A spin-3 Bose gas with collision energies 0, 3, 1, 4: bounds for all particle numbers

N bosons of spin f = 3 share one spatial mode, so each has 7 states. With n_F the number of pairs of total spin F = 0, 2, 4, 6,
H = 3 n₂ + n₄ + 4 n₆.
Bound the ground-state energy E_N for every N, and the energy per pair e = lim 2E_N/N².

Bounds are rounded outwards (lower ones down, upper ones up).

The energy per pair is linear in the fractions x_F of pairs with each F, and any condensate bounds it from above. In one Zeeman state the x_F are squared Clebsch–Gordan coefficients, and the energies are about 4 for |3⟩, 2.636 for |2⟩, 2.935 for |1⟩ and 2.537 for |0⟩. The lowest has x = (1/7, 4/21, 18/77, 100/231). Among all superpositions of two Zeeman states, the following have the two lowest interior minima. The state √p |2⟩ + √(1 − p) |−2⟩ has (29/11) p² + (29/11) (1 − p)² + (146/77) p(1 − p), which is 138/77 ≤ 1.793 at p = 1/2. The state √p |3⟩ + √(1 − p) |0⟩ has 4 p² + (586/231) (1 − p)² + (34/11) p(1 − p), which is 19715/8756 ≤ 2.252 at p = 229/796. A search over all 7 amplitudes finds nothing below the best of these, so e ≤ 1.793, with x ≈ (0.143, 0, 0.545, 0.312).

For k = 1, …, 6, the rank-k multipole's square, N + 2 Σ R_k(F) n_F with the 6j symbol R_k(F) = 7{3 3 F; 3 3 k}, isn't negative. So G_k = Σ R_k(F) x_F ≥ −1/(N − 1), which tends to 0. Minimizing over the x_F under such conditions bounds e from below. Start from e ≥ 0 at x₀ = 1, and each time impose the violated one that gains most.
1. G₁ = (−12 x₀ − 9 x₂ − 2 x₄ + 9 x₆)/12 is −1 there. Imposing G₁ ≥ 0 gives e ≥ 1.545, at x₄ = 9/11 and x₆ = 2/11. In its place, G₃ (which was −1.0) would give 0.857 and G₅ (which was −1.0) would give 0.795.
2. G₂ = (60 x₀ + 19 x₂ − 30 x₄ + 25 x₆)/60 is −1/3 there. Imposing G₂ ≥ 0 gives e ≥ 1.792, at x₀ = 1/7, x₄ = 6/11 and x₆ = 24/77.
All 6 now hold. As Σ x_F = 1,
3 x₂ + x₄ + 4 x₆ = 138/77 + (195/77) G₁ + (57/77) G₂ + (158/55) x₂,
so for every N, (138/77) N(N − 1) − (36/11) N ≤ 2E_N ≤ (138/77) N(N − 1).

The two sides meet: e = 138/77, against a mean of 19/7 over all pair states. So the condensate √(1/2) |2⟩ + √(1/2) |−2⟩ is a global minimum, and any other also has G₁ = G₂ = x₂ = 0. Unrounded, the best condensate has G₁ = 0, G₂ = 0, G₃ = 0, G₄ ≈ 0.42, G₅ = 0, G₆ ≈ 0.17.

At finite N, the bounds on E_N are:
N | ≥ (same certificate) | ≥ (linear program at this N) | ≤ (diagonalization) | ≤ (condensate)
8 | 37.0 | 37.0 | 40.2 | 50.2
9 | 49.7 | 49.7 | 54.4 | 64.6
12 | 98.6 | 98.6 | 103.1 | 118.3
16 | 188.8 | 188.8 | 194.7 | 215.1
24 | 455.3 | 455.3 | 463.9 | 494.7